Temple's bound with a proved gap for a 16-site piece of the square lattice in the Hubbard model

The sites, with one orbital each, lie on a square grid:

 1   2   3   4   5
 6   7   8   9  10
11  12  13  14
    15  16

The 23 nearest-neighbour bonds are 1–2–3–4–5, 6–7–8–9–10, 11–12–13–14, 15–16, 1–6, 2–7, 3–8, 4–9, 5–10, 6–11, 7–12, 8–13, 9–14, 12–15 and 13–16. The Hamiltonian is H = −t Σ hᵢⱼ + U Σ nᵢ↑nᵢ↓, where hᵢⱼ = Σσ (c†ᵢσ cⱼσ + h.c.) hops along a bond. Here t = 1 and U = 6, so energies are in units of t.

With four electrons and total spin 0, this finite lattice model has 5,440 multiplets, with energies E₀ ≤ E₁ ≤ …. We bound E₀ from both sides, using only products of the Hamiltonian with vectors.

Bounds are rounded outwards: lower ones (including Temple's ρ) down, and upper ones (the mean energies) up. Differences and percentages come from the printed numbers.

Temple's inequality says that a state with mean energy m and variance σ² gives E₀ ≥ m − σ²/(ρ − m), provided that m < ρ ≤ E₁. It follows from ⟨(H − E₀)(H − ρ)⟩ ≥ 0. A Ritz value for E₁ is an upper bound, so it can't serve as ρ. But the repulsion is positive, so no level Eⱼ falls as U grows, and at U = 0 all are known. The one-electron levels are ±3.1831, ±2.3305, ±2.0161, ±1.3179, ±1.0121, ±0.6978, ±0.3519 and 0 (twice). Listing their occupations from the lowest up, the free singlets begin:

level | occupations | energy
E₀ | 22 | −11.0272
E₁ | 211 | −10.7128
E₂ | 202 | −10.3984
E₃ | 2101 | −10.0146
E₄ | 121 | −9.8602
E₅ | 21001 | −9.7088

The free E₁ gives ρ = −10.713, but at U = 6 the best trial state has m = −10.103654, which is above it. So start from E₃ ≥ −10.015 and raise U in steps, with the start and the steps planned from the numerical low spectrum up to the final U. Eⱼ ≥ x means that at most j levels lie below x, so finding i of them in a window under x leaves at most j − i below the window, there and at all larger U. Residuals verify each value to 10⁻⁴ (0.06 s in all, without the planning).

U | known | eigenvalues found below that | conclusion
1.4 | E₃ ≥ −10.015 | −10.0229 | E₂ ≥ −10.023
4.3 | E₂ ≥ −10.023 | −10.0293 | E₁ ≥ −10.030

So ρ = −10.030 is valid at U = 6, whereas such a chain from E₂ is estimated to end near −10.40. The trial states are Lanczos vectors grown from the free ground singlet, which has Σ⟨nᵢ↑nᵢ↓⟩ = 0.0024 + 0.0052 + 0.0113 + 0.0390 + 0.0105 + 0.0172 + 0.0407 + 0.0320 + 0.0728 + 0.0130 + 0.0095 + 0.0430 + 0.0139 + 0.0043 + 0.0030 + 0.0011 = 0.3189, and so m ≈ −11.0272 + 6×0.3189. The tridiagonal matrix begins with −9.11, 1.29, 5.21, 4.82, 2.27 on its diagonal and 3.05, 4.08, 8.70, 5.48 beside it. Lehmann's bound is Temple's for the vector of the same Krylov space that makes it highest. Widths are shares of the 0.991 that m gains in all.

Lanczos steps | m ≥ E₀ | σ² | ρ − m | Temple | width | Lehmann | width
0 | −9.113 | 9.32 | −0.917 | no bound | – | no bound | –
1 | −9.943 | 1.14 | −0.087 | no bound | – | no bound | –
2 | −10.025 | 0.442 | −0.005 | no bound | – | no bound | –
3 | −10.0721 | 0.144 | 0.0421 | −13.5 | 346% | −12.67 | 262%
4 | −10.0877 | 0.0742 | 0.0577 | −11.38 | 130% | −10.87 | 79%
6 | −10.0994 | 0.0128 | 0.0694 | −10.29 | 19% | −10.21 | 11%
8 | −10.101 | 0.00449 | 0.071 | −10.165 | 6.5% | −10.131 | 3.0%
10 | −10.10298 | 0.002484 | 0.07298 | −10.138 | 3.5% | −10.115 | 1.2%
12 | −10.1034 | 0.000705 | 0.0734 | −10.1131 | 0.98% | −10.1076 | 0.42%
15 | −10.10363 | 0.000108 | 0.07363 | −10.1051 | 0.15% | −10.10429 | 0.067%
20 | −10.103654 | 0.0000031 | 0.073654 | −10.103697 | 0.0043% | −10.103674 | 0.0020%

Taking E₀ ≈ −10.103654, after six steps the upper bound is off by 0.0043 and Temple's by 0.19. The inequality allows the admixed states to sit at ρ, 0.0737 above E₀, while their typical excitation energy σ²/(m − E₀) is 0.0128/0.0043 ≈ 3.0. The numerical E₁ ≈ −9.907 in place of ρ would narrow Temple's last bracket by a factor of 2.67. Temple's last bound is −10.103697, and Lehmann's best gives −10.103674 ≤ E₀ ≤ −10.103654. This singlet is nondegenerate, with the next at least 0.073654 higher.